Handy–Bessis bounds for the potential −0.5/r + 0.5r + r² inside a hard wall at r = 1 (three dimensions, ℓ = 0)

A particle in three dimensions has H = ½p² + V(r) inside a hard wall at r = 1, with V = −0.5/r + 0.5r + r² and ħ = m = 1. Its angular momentum is ℓ = 0. Bound the lowest level of this sector, E₀.

Bounds, including derived ones, are rounded outwards (lower ones down, upper ones up). Widths come from the printed numbers.

The reduced radial function u obeys −0.5u″ + Uu = Eu, with U = V, and vanishes at the origin like r. The lowest state has no node, so μₜ = ∫rᵗ Gu dr, with G = r, are the moments of a positive measure. For a test function Gh, (H − E)Gh = GR with
  R = −0.5h″ − r⁻¹h′ + (r² + 0.5r − 0.5r⁻¹ − E)h.
At E = E₀, ∫GRu dr = −σh(1), where σ = 0.5r |u′| at r = 1. Taking h = rᵗ gives
  μₜ₊₂ + 0.5μₜ₊₁ − Eμₜ − 0.5μₜ₋₁ − 0.5t(t + 1)μₜ₋₂ + σ = 0
With μ₀ = 1, in terms of E, μ₁, μ₋₁ and μ₂,
  σ = E − 0.5μ₁ + 0.5μ₋₁ − μ₂
  μ₃ = 0.5 − E + 0.5μ₁ + Eμ₁ + 0.5μ₋₁ + 0.5μ₂
  μ₄ = 2.75 − 0.5E + 0.75μ₁ − 0.5Eμ₁ − 0.75μ₋₁ + 0.75μ₂ + Eμ₂
  μ₅ = −1.375 − 0.25E − E² + 6.125μ₁ + 0.75Eμ₁ + E²μ₁ − 0.125μ₋₁ + 0.5Eμ₋₁ + 1.125μ₂

Their Hankel matrix must be positive, also when weighted by r⁻¹ − 1. For instance,
  μ₁μ₃ − μ₂² = 0.5μ₁ − Eμ₁ + 0.5μ₁² + Eμ₁² + 0.5μ₁μ₂ + 0.5μ₁μ₋₁ − μ₂² ≥ 0
Where that fails, some h has R > 0 and is not negative at a wall, which the integral above forbids at E₀. At E = 3.2,
  h = r² − 100r + 99.5
  h′ = 2r − 100
  h″ = 2
  R = r⁴ − 99.5r³ + 46.3r² + 369.25r − 271.4 + 50.25r⁻¹
R is positive for 0 < r < 1, with minimum 2.3 at r ≈ 0.372. As h > 0 too, the local energy E + R/h exceeds E, and E₀ > 3.2 (Barta).
At E = 4.07,
  h = −r⁴ + 4.6r³ − 5.3r² − 1.8r + 3.502
  h′ = −4r³ + 13.8r² − 10.6r − 1.8
  h″ = −12r² + 27.6r − 10.6
  R = −r⁶ + 4.1r⁵ + 1.07r⁴ − 22.672r³ + 31.873r² − 15.873r + 2.54686 + 0.049r⁻¹
R is positive for 0 < r < 1, with minimum 0.012 at r ≈ 0.457. Also h > 0, so E₀ > 4.07.
At E = 4.25,
  h = r⁴ − 5r³ + 6.05r² + 1.3r − 3.349
  h′ = 4r³ − 15r² + 12.1r + 1.3
  h″ = 12r² − 30r + 12.1
  R = r⁶ − 4.5r⁵ − 0.7r⁴ + 25.075r³ − 35.9115r² + 19.7755r − 4.56675 + 0.3745r⁻¹
R is positive for 0 < r < 1, with minimum 0.0046 at r ≈ 0.667. Here h(1) = 0.001, and h changes sign just inside the wall. Kept only where h < 0, so that hR < 0, the test function is a trial state of energy below E, so E₀ < 4.25.
The table has the best bounds found as more moments are used, each with an exactly checked h. Diagonalization guides the search for E. The interval's width is relative to the first excitation energy in this sector, E₁ − E₀ ≈ 14.5.

moments up to | matrix size | E₀ | width | seconds
r² | 2 | none | — | 0.03
r⁴ | 3 | ≥ 3.4 | — | 0.04
r⁶ | 4 | [4.10, 4.236] | 0.0094 | 0.05
r⁸ | 5 | [4.1922, 4.1944] | 1.5×10⁻⁴ | 0.06
r¹⁰ | 6 | [4.192963, 4.192979] | 1.1×10⁻⁶ | 0.06
r¹² | 7 | [4.1929732, 4.1929735] | 2.1×10⁻⁸ | 0.07

With moments up to r⁶: without the matrix weighted by r⁻¹ − 1, only E₀ ≥ 0.7 is found.

Let E* be the lowest level for ℓ = 1. With test functions r² h,
  R = −0.5h″ − 2r⁻¹h′ + (r² + 0.5r − 0.5r⁻¹ − E)h
  μₜ₊₂ + 0.5μₜ₊₁ − Eμₜ − 0.5μₜ₋₁ − 0.5t(t + 3)μₜ₋₂ + σ = 0
  σ = E − 0.5μ₁ + 0.5μ₋₁ − μ₂
  μ₃ = 0.5 − E + 0.5μ₁ + Eμ₁ + 1.5μ₋₁ + 0.5μ₂
  μ₄ = 4.75 − 0.5E + 0.75μ₁ − 0.5Eμ₁ − 1.25μ₋₁ + 0.75μ₂ + Eμ₂
At E = 8.7,
  h = r² − 2.8r + 1.804
  h′ = 2r − 2.8
  h″ = 2
  R = r⁴ − 2.3r³ − 8.296r² + 24.762r − 19.2948 + 4.698r⁻¹
R is positive for 0 < r < 1, with minimum 0.038 at r ≈ 0.594. Also h > 0, so E* > 8.7.
At E = 9.89,
  h = r⁴ − 3.8r³ + 4.2r² − 0.42r − 0.9798
  h′ = 4r³ − 11.4r² + 8.4r − 0.42
  h″ = 12r² − 22.8r + 8.4
  R = r⁶ − 3.3r⁵ − 7.59r⁴ + 38.762r³ − 54.8278r² + 35.7639r − 11.099778 + 1.3299r⁻¹
R is positive for 0 < r < 1, with minimum 0.0014 at r ≈ 0.773. Here h(1) = 0.0002, and h changes sign just inside the wall, so E* < 9.89.
Moments up to r¹² put E* in [9.8238055, 9.8238061], and E* − E₀ in [5.6308320, 5.6308329].